A moment bootstrap for the t–J model on the chain of face-sharing octahedra at n = 8/9

Spin-½ electrons move on an infinite one-dimensional lattice with sites A, B and C in each cell, and the operators c are projected so that no site is doubly occupied. Each cell's bonds, with the far end's cell offset in brackets, are of two types:
  α (in triangles): A–B, A–C, B–C, with t = −1, J = 1
  β (between triangles): A–B(1), A–C(1), B–A(1), B–C(1), C–A(1), C–B(1), with t = −0.25, J = 0.06
Each site has six bonds.

  H = Σ_bonds [−t T_ij + J(S_i·S_j − (1/4) n_i n_j)],

with T_ij = Σ_σ (c†_iσ c_jσ + h.c.), n_i = n_i↑ + n_i↓ and S_i the spin at i. There are n = 8/9 electrons per site, or 8/3 per cell, and e is the ground-state energy per site. Which families of operators raise the lower bound on e most?

Bounds on e are rounded outwards (lower ones down, upper ones up). Gaps and percentages come from the rounded bounds.

For any operators O_a, the matrix ⟨O_a† O_b⟩ is positive semidefinite. The expectation values (moments) of a ground state averaged over the symmetries of H obey this. So the least energy of all symmetric moments that do, and that have the given density, is a lower bound, which a sum of squares certifies. Sites are named by position, so B1 is site B of cell 1. The equation of motion
  [c↑(A1), H] = 0.25 [c↑(B0) + c↑(C0) + c↑(B2) + c↑(C2)] + [c↑(B1) + c↑(C1)] − 0.015 [n(B0) + n(C0) + n(B2) + n(C2)] c↑(A1) + 0.03([S(B0) + S(C0) + S(B2) + S(C2)]·σ c(A1))↑ − 0.125 n(A1) [c↑(B0) + c↑(C0) + c↑(B2) + c↑(C2)] + 0.25(S(A1)·σ [c(B0) + c(C0) + c(B2) + c(C2)])↑ − 0.25 [n(B1) + n(C1)] c↑(A1) + 0.5([S(B1) + S(C1)]·σ c(A1))↑ − 0.5 n(A1) [c↑(B1) + c↑(C1)] + (S(A1)·σ [c(B1) + c(C1)])↑
suggests which O to try, with σ the Pauli matrices.

Positive density matrices on single bonds, kept throughout, give e ≥ −1.2045. At that optimum the amplitudes g = ⟨c†_i↑ c_j↑⟩ around a site have Σg² = 6 × 0.056² ≈ 0.019, within Pauli's limit ⟨n↑⟩(1 − ⟨n↑⟩) = 0.444 × 0.556 ≈ 0.247. Operators are taken from windows: those of radius 0 to 3, counted in bonds, around the sites A0 B0 C0 A1 B1 C1 A2 B2 hold 8, 15, 21 and 27 sites. Taking as O every c_i and c†_i in the largest window gains nothing at this precision. That optimum has Σg² = 6 × 0.056² ≈ 0.019. The site is empty, spin up or spin down with probabilities 0.111, 0.4445 and 0.4445, and Cauchy–Schwarz limits Σg² to 0.111 × 0.4445 ≈ 0.049.

Upper bounds come from trial states. Uncorrelated sites, filled at random, have energy −448/2025. A Fermi sea with one fixed spin direction on each site in a tripled cell (a net spin of 0.12 per site, densities that differ by up to 0.33 on equivalent sites) gives e ≤ −0.5125. Matrix-product states of bond dimension 16, 40 and 100 give e ≤ −0.6452, −0.6475 and −0.6481. A gap is the distance from a lower bound to −0.6481, relative to the energy −448/2025 + 0.6481 ≈ 0.4269 gained over the uncorrelated sites.

Each round now tries every remaining family and keeps the best. One-site operators fill the window of radius 1, and the others that of radius 0, which has 17 bonds. Here a pair i, j is a bond; a triple i, j, k is any three connected sites; l is two bonds from i; ñ_i = n_i − 2/3. Adjoints and all spin components are included. The 5-site ρ is the density matrix of the sites A0 B0 C0 A1 B1. A ground state also has ⟨[H, O]⟩ = 0, which is tried for number-conserving O of low degree whose equation needs no new moments. Each entry is the rise of the rounded lower bound, in percent of the distance 0.5564 from −1.2045 to the upper bound, and 0 stands for anything under 0.05.
family | new moments at first | round 1 | round 2 | round 3 | round 4
{n_i, S_i, c†_i c_j} | 96 | 72.6 | 0.2 | kept | kept
c_i c_j | 38 | 0 | 0 | 0 | 0
ñ_i c_j | 88 | 0 | 0 | 0 | 0
S_i c_j | 129 | 83.6 | 0.1 | 0 | 0.1
S_i S_j | 40 | 42.7 | 0 | 0.4 | kept
ñ_i ñ_j c_k | 467 | 0 | 0 | 0 | 0
c_i c_l | 34 | 0 | 0 | 0 | 0
ñ_i c_l | 84 | 0 | 0 | 0 | 0
S_i c_l | 117 | 55.3 | 0 | 0 | 0.1
S_i S_l | 32 | 0 | 0 | 0.1 | 0.1
5-site ρ | 240 | 95.5 | kept | kept | kept
⟨[H, O]⟩ = 0 | 0 | no equations | no equations | no equations | no equations
Most of what S_i c_j offered in round 1 is also supplied by 5-site ρ. Most of what {n_i, S_i, c†_i c_j} offered in round 1 is also supplied by 5-site ρ.

In the ladder each row adds to those above it. The last columns are some uncertified means at one optimum. Sums and limits use their unrounded values.
added | moments | largest matrix | seconds for this solve alone | lower bound | gap | T_ij on α | S_i·S_j on α | T_ij on β | S_i·S_j on β | Σg² | its Cauchy–Schwarz limit
bonds only | 7 | 2 | <0.1 | −1.2045 | 130% | −0.222 | −0.583 | −0.222 | −0.583 | 0.019 | 0.049
c_i | 22 | 27 | <0.1 | −1.2045 | 130% | −0.222 | −0.583 | −0.222 | −0.583 | 0.019 | 0.049
5-site ρ | 262 | 30 | 0.2 | −0.6733 | 5.9% | −0.111 | −0.250 | −0.172 | −0.078 | 0.009 | 0.049
{n_i, S_i, c†_i c_j} | 329 | 50 | 0.4 | −0.6723 | 5.7% | −0.111 | −0.250 | −0.168 | −0.082 | 0.009 | 0.049
S_i S_j | 388 | 67 | 0.6 | −0.6703 | 5.2% | −0.112 | −0.249 | −0.166 | −0.074 | 0.008 | 0.049
S_i S_l | 439 | 78 | 0.7 | −0.6696 | 5.0% | −0.113 | −0.248 | −0.166 | −0.070 | 0.008 | 0.049
all the others at once | 1455 | 250 | 17 | −0.6668 | 4.4% | −0.115 | −0.244 | −0.162 | −0.070 | 0.008 | 0.049
A spin with six neighbours has Σ_j S_i·S_j ≥ −2. In the row 'c_i', a site holds a spin with probability 0.889, which allows −1.778, yet the sum is −3.500. The later rows respect this to 0.01.

From the bound −0.6696 after round 4, leaving out 5-site ρ costs 0.0276; {n_i, S_i, c†_i c_j} costs 0.0037; S_i S_j costs 0.0019; S_i S_l costs 0.0007; c_i costs next to nothing.

The gap 0.0187 of the best bound splits among the terms of H by the difference of their uncertified means:
term | coefficient per site | mean in the bound | in the best trial state | part of the gap
T_ij on α bonds | 1 | −0.1155 | −0.1114 | 0.0041
S_i·S_j on α bonds | 1 | −0.2441 | −0.2480 | −0.0039
n_i n_j on α bonds | −0.25 | 0.7784 | 0.7780 | 0.0001
T_ij on β bonds | 0.5 | −0.1616 | −0.1317 | 0.0150
S_i·S_j on β bonds | 0.12 | −0.0697 | −0.0417 | 0.0034
n_i n_j on β bonds | −0.03 | 0.7792 | 0.7826 | −0.0001
These approximate parts add up to 0.0186.

Result: −0.6668 ≤ e ≤ −0.6481, a gap of 4.4%. The best mean-field energy found, −0.5125, is too high by 0.1356 to 0.1543.